Ground state of 6 logarithmic charges on the interval (0, 1) beside 2 fixed charges

6 classical unit charges move on the interval (0, 1), with the pair energy −ln|x − x′|. Each also has the energy U(x) = −5 ln|x| − 5 ln|x − 1|, from a charge 5 fixed at 0 and a charge 5 fixed at 1. Find the lowest energy E₀, and how close small clusters come to it from below.

Bounds are rounded outwards (lower ones down, upper ones up). Gaps come from the printed bounds.

With the order fixed, every term is convex, so the energy lies above its tangent plane and a stationary point is that sector's minimum. Following Stieltjes, let y = Π(x − x_i). The force on x_i from the other mobile charges is y″/(2y′), and must equal U′ = −5/x − 5/(x − 1). So (x² − x)y″ + (20x − 10)y′ vanishes at all 6 zeros of y, and is a multiple of y. The leading power fixes the factor as 150.

The operator acts as x ↦ 20x − 10, x² ↦ 42x² − 22x, x³ ↦ 66x³ − 36x², x⁴ ↦ 92x⁴ − 52x³, x⁵ ↦ 120x⁵ − 70x⁴, x⁶ ↦ 150x⁶ − 90x⁵. Matching powers from the top, each coefficient is the one before times −3, −35/29, −13/21, −1/3, −11/65, −1/15, so y is proportional to the shifted Jacobi polynomial 1305x⁶ − 3915x⁵ + 4725x⁴ − 2925x³ + 975x² − 165x + 11, with zeros at 0.198, 0.316, 0.438, 0.562, 0.684, 0.802.

The energy needs only symmetric functions. The discriminant Π(x_i − x_j)² is 3⁻⁸·5⁻⁵·11²·29⁻⁹, while |y(0)| = 3⁻²·5⁻¹·11·29⁻¹ and |y(1)| = 3⁻²·5⁻¹·11·29⁻¹. So
E₀ = 24 ln 3 + 12.5 ln 5 − 11 ln 11 + 14.5 ln 29,
which lies between 68.933610 and 68.933611.

Cluster bounds, for comparison. Averaging over all subsets of m charges, E is 30/(m(m − 1)) times the mean energy of a subset in the weaker field tU, with t = (m − 1)/5. The same equation gives a subset's minimum. The last column is the gap per pair, relative to the unit coupling.
m | t | polynomial | best positions | minimum | factor | lower bound | gap
2 | 1/5 | 5x² − 5x + 1 | 0.276, 0.724 | 4.02359 | 15 | 60.353 | 57%
3 | 2/5 | 22x³ − 33x² + 15x − 2 | 0.239, 0.5, 0.761 | 12.9267999 | 5 | 64.633 | 29%
4 | 3/5 | 170x⁴ − 340x³ + 240x² − 70x + 7 | 0.219, 0.403, 0.597, 0.781 | 26.69061 | 5/2 | 66.726 | 15%
5 | 4/5 | 322x⁵ − 805x⁴ + 770x³ − 350x² + 75x − 6 | 0.206, 0.35, 0.5, 0.65, 0.794 | 45.35172 | 3/2 | 68.027 | 6.0%